Temple's bound for H₅⁴⁺ as a centred square

Nucleus 1 (charge 1) is at (0,0,0); nuclei 2–5 (charge 1) are at height z = 0, 3 from the z axis, at azimuths 0°, 90°, 180° and 270°. They are held fixed. An electron in ℝ³, at distances r₁, …, r₅ from them, has H = −½Δ − 1/r₁ − … − 1/r₅ in atomic units. We enclose its ground energy E from a trial function's mean ⟨H⟩ and variance σ².

Bounds are rounded outwards (lower ones down, upper ones up), and gaps come from the printed numbers. Each basis's ⟨H⟩ and Eckart's numerator are rounded up, and ρ and Eckart's denominator down.

The point group D₄h makes the sites within {2–5} equivalent. The distances, which the sums use unrounded, are
site | to 1 | to 2 | to 3 | to 4 | to 5 | others' charge/distance, summed | ⟨H⟩ in its 1s orbital
1 | 0 | 3 | 3 | 3 | 3 | 1.33 | −1.82
2 | 3 | 0 | 4.24 | 6 | 4.24 | 0.971 | −1.47

The ground state has no node, so the group leaves it unchanged, and all trial functions below are invariant too. If ρ is at most the next level of that symmetry, then ⟨(H−E)(H−ρ)⟩ ≥ 0, so E ≥ ⟨H⟩ − σ²/(ρ − ⟨H⟩) once ⟨H⟩ < ρ. Birman–Schwinger with N Sturmian shells on each of the 5 sites and a bounded tail certifies these floors under the first three such levels:
N | lowest | second | third | time
2 | −2.75 | −2.71 | −1.83 | 30 ms
4 | −1.94 | −1.65 | −1.12 | 20 ms
6 | −1.88 | −1.44 | −0.933 | 30 ms
8 | −1.86 | −1.39 | −0.905 | 50 ms
12 | −1.86 | −1.37 | −0.896 | 0.2 s
20 | −1.852 | −1.360 | −0.8929 | 3.1 s
So take ρ = −1.36.

As a first trial function u, add up
2e^(−0.1r₁²) + 10e^(−0.5r₁²) + 6e^(−3r₁²);
2e^(−0.5rᵢ²) + e^(−3rᵢ²) for i = 2–5.
With T = −½Δ and V = T − H, normalized u has ⟨T⟩ = 0.465, ⟨V⟩ = 2.295, ‖Tu‖² = 0.795, 2⟨Tu,Vu⟩ = 3.363 and ⟨V²⟩ = 6.173. So ⟨H⟩ is in [−1.831, −1.830] and σ² = ‖Hu‖² − ⟨H⟩² ≈ 0.795 − 3.363 + 6.173 − 3.350, from unrounded integrals, is at most 0.255, which gives E ≥ −1.831 − 0.255/0.47 ≥ −2.38.

Now give each site Gaussians with exponents 0.025×2.5ʲ, j = 0–31 for s, 1–10 for p, 1–6 for d and 2–4 for f, and keep their combinations of that symmetry; the interval integrals take 8.5 s. Temple uses the Ritz vector, and Lehmann's bound is Temple's maximized over the basis, which grows in j or in angular momentum, whichever gives the smaller σ². The split is the percentage of σ² within 0.12 of a site, from 0.12 to 1.2, and beyond 1.2 (uncertified).
basis | size | ⟨H⟩ | σ² ≤ | split | Temple | Lehmann | its gap/(−E)
s, j≤3 | 8 | −1.800 | 0.305 | 39/53/8 | −2.50 | −2.33 | 29%
s, j≤6 | 14 | −1.844 | 0.206 | 84/13/3 | −2.27 | −2.15 | 17%
s, j≤10 | 22 | −1.8458 | 0.0486 | 81/9/10 | −1.946 | −1.935 | 4.8%
s, j≤15 | 32 | −1.8458 | 0.0135 | 31/32/37 | −1.874 | −1.871 | 1.4%
sp, j≤15 | 42 | −1.8499 | 0.00685 | 60/15/25 | −1.864 | −1.863 | 0.71%
sp, j≤20 | 52 | −1.84998 | 0.00347 | 21/29/50 | −1.8571 | −1.8553 | 0.29%
spd, j≤20 | 70 | −1.850793 | 0.000503 | 82/7/11 | −1.85182 | −1.85175 | 0.052%
spd, j≤25 | 80 | −1.850793 | 0.000136 | 33/26/41 | −1.85108 | −1.85104 | 0.013%
spdf, j≤25 | 86 | −1.850803 | 7.17×10⁻⁵ | 59/16/25 | −1.85095 | −1.85094 | 0.0074%
spdf, j≤31 | 98 | −1.8508036 | 3.32×10⁻⁵ | 12/35/53 | −1.850872 | −1.850856 | 0.0028%
In the last row Temple's bound is 3.32×10⁻⁵/0.491 ≈ 6.8×10⁻⁵ under ⟨H⟩, and beats the Sturmian floor −1.852.

Raising the top exponent from 6.1 to 238 divides σ² by 4.2 and lifts Temple's bound by 0.32, while the unrounded ⟨H⟩ moves by 0.001. A missing cusp costs variance in proportion to (charge × ψ)² at the site. The best ψ has |ψ| = 0.54 at {1} and |ψ| = 0.11 at {2–5}, which, counting every site, predicts shares of 86% and 14%; within 0.12 of the sites, the row s, j≤6 has 86% and 14%.

Leaving out some of the 98 functions moves the two unrounded bounds as follows:
left out | ⟨H⟩ rises by | Lehmann falls by
j>10 | 6.1×10⁻⁶ | 0.066
exponents up to 0.0625 | 1.7×10⁻⁶ | 4.1×10⁻⁶
p | 0.00078 | 0.0035
d | 0.00074 | 0.0034
f | 1.0×10⁻⁵ | 9.8×10⁻⁵
those on {1} | 0.075 | 0.013
those on {2–5} | 0.016 | 0.0094

The second level's floor from N = 2, −2.71, is under E itself and can't serve as ρ. With ρ = −1.65 from N = 4, Temple's last gap would be 0.00017 in place of 6.8×10⁻⁵. Ignoring symmetry, ρ couldn't exceed the first excited level, about −1.503 (uncertified), which would widen the gap at least 1.4-fold. Lehmann's method with two levels under ρ = −0.893 gives E ≥ −1.850829. Its floor for the second level of this symmetry, with the second Ritz value, puts that level in [−1.357469, −1.357410], which is [0.493334, 0.493419] above E. By Eckart's inequality, at most (⟨H⟩ − E)/(ρ − E) ≤ 2.6×10⁻⁵/0.490 ≤ 5.4×10⁻⁵ of the last Ritz vector's squared norm lies outside the true state. Altogether −1.850829 ≤ E ≤ −1.8508036.